Is there a complete gap above band 1 of a hexagonal lattice with plane group p6mm?

An atom in the infinite continuum has H = −∇² + V with

V = −0.6 [cos x + cos y + cos(x − y)] − 0.4 [cos(2x − y) + cos(x − 2y) + cos(x + y)] − 0.2 [cos 3x + cos 3y + cos(3x − 3y)].

The coordinates are the phases bᵢ·r of the cell's reciprocal basis, so ∇² = ∂x² + ∂x∂y + ∂y², with energies in units of ħ²b₁²/2m. Reciprocal vectors G = (h, j) have integer entries, and |G|² = h² + hj + j². Bound Δ = min E₂(k) − max E₁(k), over the whole Brillouin zone of the primitive cell.

Bounds are rounded outwards (lower ones down, upper ones up), and squared distances are rounded up. Percentages and bounds on Δ come from the printed numbers, unless marked “before rounding” or “by slope”.

Term by term, V ≥ v = −(0.6×3 + 0.4×3 + 0.2×3) = −3.6. Treated as separate oscillators (uncertified), the wells give Δ ≈ 2.3.

well at (in units of π) | per primitive cell | V | curvatures κ | quanta √(2κ) | lowest level
(0, 0) | 1 | −3.60 | 5.40, 5.40 | 3.29, 3.29 | −0.31
(2/3, 4/3) | 2 | −0.90 | 4.05, 4.05 | 2.85, 2.85 | 1.95

Symmetry and time reversal leave 1/12 of the zone, a triangle with corners Γ = (0, 0), M = (1/2, 0) and K = (1/3, 1/3), where |k|² ≤ 1/3. Plane waves up to a cutoff give upper bounds. On the rest H(k) ≥ d(G) = (|G| − |k|max)² − 3.6. If every d exceeds 0.7, subtracting Σ V|G⟩⟨G|V/(d − 0.7) over them (Schur) gives a lower matrix, whose levels below 0.7 are lower bounds at every k. Where a coarse search puts the edges, the two matrices give:

G² up to | waves | least d | E₁ at K | E₂ at M
3 | 13 | (√4 − 0.577)² − 3.6 ≈ −1.6 | ≤ −0.83, no lower bound | ≤ 0.47, no lower bound
4 | 19 | (√7 − 0.577)² − 3.6 ≈ 0.68 | ≤ −0.97, no lower bound | ≤ 0.41, no lower bound
13 | 55 | (√16 − 0.577)² − 3.6 ≈ 8.1 | [−1.0655, −1.0618] | [0.3738, 0.3759]
27 | 97 | (√28 − 0.577)² − 3.6 ≈ 18.6 | [−1.06395, −1.06390] | [0.37455, 0.37459]

With 97 waves, the symmetry points and corners show that Δ ≤ 0.38 + 1.07 = 1.45:

k | levels for V = 0 | E₁ | E₂
Γ | 0, 1 (×6) | [−1.08, −1.07] | [0.60, 0.61]
M | 1/4 (×2) | [−1.07, −1.06] | [0.37, 0.38]
K | 1/3 (×3) | [−1.07, −1.06] | [0.43, 0.44]

In between, use that H(k) − |k|² is affine in k. Cut the domain into six cells and freeze the lowest state of each centre. Its energy is at least E₁ and convex in k, so the corners prove E₁ ≤ −1.03:

corners | top Ritz value there
Γ, (1/4, 0), (1/6, 1/6) | −1.04, −1.05, −1.05
(1/6, 1/6), (1/3, 1/12), K | −1.05, −1.05, −1.03
(1/4, 0), (1/3, 1/12), (1/6, 1/6) | −1.06, −1.05, −1.06
(1/4, 0), M, (1/3, 1/12) | −1.05, −1.04, −1.06
(1/3, 1/12), (5/12, 1/6), K | −1.04, −1.06, −1.04
(1/3, 1/12), M, (5/12, 1/6) | −1.05, −1.05, −1.05

For E₂, cut the domain afresh, and in each cell add to the lower matrix a large multiple of the projector on the centre's lowest state. That has rank one, so the least eigenvalue μ is still at most E₂. For any point c, μ − |k − c|² is concave in k, so its least value at the corners bounds the whole cell. With rounded entries this gives E₂ ≥ 0.36:

corners | μ there | c | squared distance to c | least difference
Γ, (1/4, 0), (1/6, 1/6) | 0.60, 0.43, 0.41 | (0.17, 0.16) | 0.09, 0.02, 0.01 | 0.40
(1/6, 1/6), (1/3, 1/12), K | 0.41, 0.39, 0.41 | (0.33, 0.17) | 0.03, 0.01, 0.03 | 0.38
(1/4, 0), (1/3, 1/12), (1/6, 1/6) | 0.43, 0.38, 0.42 | (1/3, 1/12) | 0.03, 0, 0.03 | 0.38
(1/4, 0), (3/8, 0), (1/3, 1/12) | 0.43, 0.38, 0.39 | (3/8, 0) | 0.02, 0, 0.01 | 0.38
(1/3, 1/12), M, K | 0.38, 0.37, 0.41 | (0.46, 0.09) | 0.02, 0.01, 0.05 | 0.36
(3/8, 0), M, (1/3, 1/12) | 0.38, 0.36, 0.39 | M | 0.02, 0, 0.03 | 0.36

Conversely, E₁ ≥ −1.063950 at K and E₂ ≤ 0.374583 at M, so Δ ≤ 1.438533. The slack is the distance to that, as a share of its size. Now bisect the worst cell repeatedly, each half keeping its parent's bound if that is better. Here the corner values and distances aren't rounded. For comparison, the last column uses only that √(E + 3.6) has slope at most 1 in k, with at least as many cells.

cells | max E₁ ≤ | min E₂ ≥ | Δ ≥ | slack | time | Δ ≥, by slope
1 + 1 | −0.95 | 0.34 | 1.29 | 10% | 9 ms | −1.03
6 + 6 | −1.035 | 0.368 | 1.403 | 2.5% | 74 ms | 0.26
24 + 24 | −1.0593 | 0.3745 | 1.4338 | 0.33% | 0.3 s | 0.88
100 + 24 | −1.06344 | 0.37455 | 1.43799 | 0.038% | 0.5 s | 1.18
400 + 24 | −1.063902 | 0.374551 | 1.438453 | 0.0056% | 1.8 s | 1.32

So 1.438453 ≤ Δ ≤ 1.438533, and the gap is complete. Before rounding, the cutoff's uncertainty in the two levels behind the upper bound makes up 89% of this interval. Discarding the cells whose bounds rule them out puts the maximum within 0.17 of K and the minimum within 0.019 of M, up to symmetry, so the gap is indirect. The oscillator estimate is about 1.6 times the gap.

The same proof at other depths gives:

V scaled by | max E₁ | min E₂ | Δ
0.25 | [0.12, 0.13] | [0.31, 0.32] | [0.18, 0.20]
0.5 | [−0.20, −0.19] | [0.36, 0.37] | [0.55, 0.57]
0.75 | [−0.60, −0.59] | [0.39, 0.40] | [0.98, 1.00]
1 | [−1.063950, −1.063902] | [0.374551, 0.374583] | [1.438453, 1.438533]